Delsarte–Yudin bounds for 47 particles on the sphere S³ with the flat-topped repulsion exp(−r³)

N = 47 classical particles lie on the unit sphere in ℝ⁴, and r is the chord between two. The energy E sums exp(−r³) over all 1081 pairs, and E₀ is its minimum. Particles may coincide.

Bounds are rounded outwards (lower ones down, upper ones up). Gaps and the slack on the trial come from the printed bounds, and shares of the slack are rounded so that they add up.

Write exp(−r³) as f(t), with t = x·y = 1 − r²/2. The zonal polynomials of S³ are P₁ = t, P₂ = (4t² − 1)/3, P₃ = 2t³ − t, P₄ = (16t⁴ − 12t² + 1)/5, P₅ = (16t⁵ − 16t³ + 3t)/3, … By the addition theorem, each structure factor S_k = 1 + (2/47) Σ_pairs P_k(t) is a sum of squares. For h = Σ c_k P_k,
E = 1104.5 c₀ − 23.5 h(1) + Σ_pairs (f − h) + 23.5 Σ_(k≥1) c_k S_k,
so E₀ ≥ 1104.5 c₀ − 23.5 h(1) if h ≤ f and c₁, c₂, … ≥ 0. Numerically f = 0.186 + 0.432 P₁ + 0.376 P₂ + 0.135 P₃ − 0.0267 P₄ − 0.0551 P₅ − 0.0300 P₆ + … The negative P₄ term rules out h = f.

Linear programs find h, and interval arithmetic proves h ≤ f. The dual optimum (uncertified) gives a particle w partners at each contact point t, and its first negative S_k shows the least degree worth trying next.
degree | t (w) with w ≥ 0.01 | f(t) | lower bound | next S_k ≤ −0.002 (k ≤ 20) | seconds
1 | −0.022 (46) | 0.054 | 58 | S₂ = −14 | 0.04
2 | −1 (9), 0.217 (37) | 0.0003, 0.141 | 122.3 | S₃ = −15 | 0.06
3 | −0.748 (11.6), 0.126 (30.6), 1 (3.8) | 0.001, 0.099, 1 | 160.82 | S₆ = −0.33 | 0.05
6 | −0.734 (12.1), 0.138 (30.3), 1 (3.7) | 0.002, 0.104, 1 | 160.84 | – | 0.05

The best of 300 descents puts the particles on 12 sites, to within r = 0.02: 11 sites holding 4 and 1 site holding 3. Between sites t runs from −0.765 to 0.303. Its S_k start 0.00071, 0.011, 0.029, 3.5, 9.9, 3.5. Its verified energy gives 160.84 ≤ E₀ ≤ 163.34. Random positions average 200.66, so the correlation energy (the amount that the upper bound saves) is 37.32. Relative to the correlation energy, the gap is 282% at degree 1, 110% at 2, 6.8% at 3 and 6.7% at 6.

A short certificate is exactly
h = 0.16685 + 0.3884 P₁ + 0.3283 P₂ + 0.1164 P₃,
with h ≤ f proved on 21 subintervals. It has h(1) = 0.99995 against f(1) = 1, so E₀ ≥ 160.78. Its slack on the trial is 2.56. From unrounded values, the S_k supply 6.8% of that, including S₂ (3.5%) and S₃ (3.1%). The table shares out the rest, assigning the trial's pairs to the nearest local minimum of f − h.
t | P₁, P₂, P₃ | f | h | pairs | share of slack
−0.749 | −0.749, 0.415, −0.091 | 0.00144 | 0.00144 | 368 | 26.6%
0.126 | 0.126, −0.312, −0.122 | 0.09916 | 0.09910 | 644 | 66.5%
1 | 1, 1, 1 | 1.00000 | 0.99995 | 69 | 0.1%

The same h gives E₀ ≥ 0.083425N² − 0.499975N for every N.
N | lower | trial's sites × occupancy | upper
45 | 146.43 | 9×4 + 3×3 | 148.98
46 | 153.52 | 10×4 + 2×3 | 156.09
47 | 160.78 | 11×4 + 1×3 | 163.34
48 | 168.21 | 1×5 + 10×4 + 1×3 | 171.05
49 | 175.80 | 1×5 + 11×4 | 178.60

Must particles come close? If all pairs have r ≥ r₀, h ≤ f is only needed there, and degree 20 gives E ≥ 161.04 for r₀ = 0.05, E ≥ 161.58 for r₀ = 0.1 and E ≥ 163.87 for r₀ = 0.2. The last exceeds the upper bound, so every ground state has a pair with r < 0.2.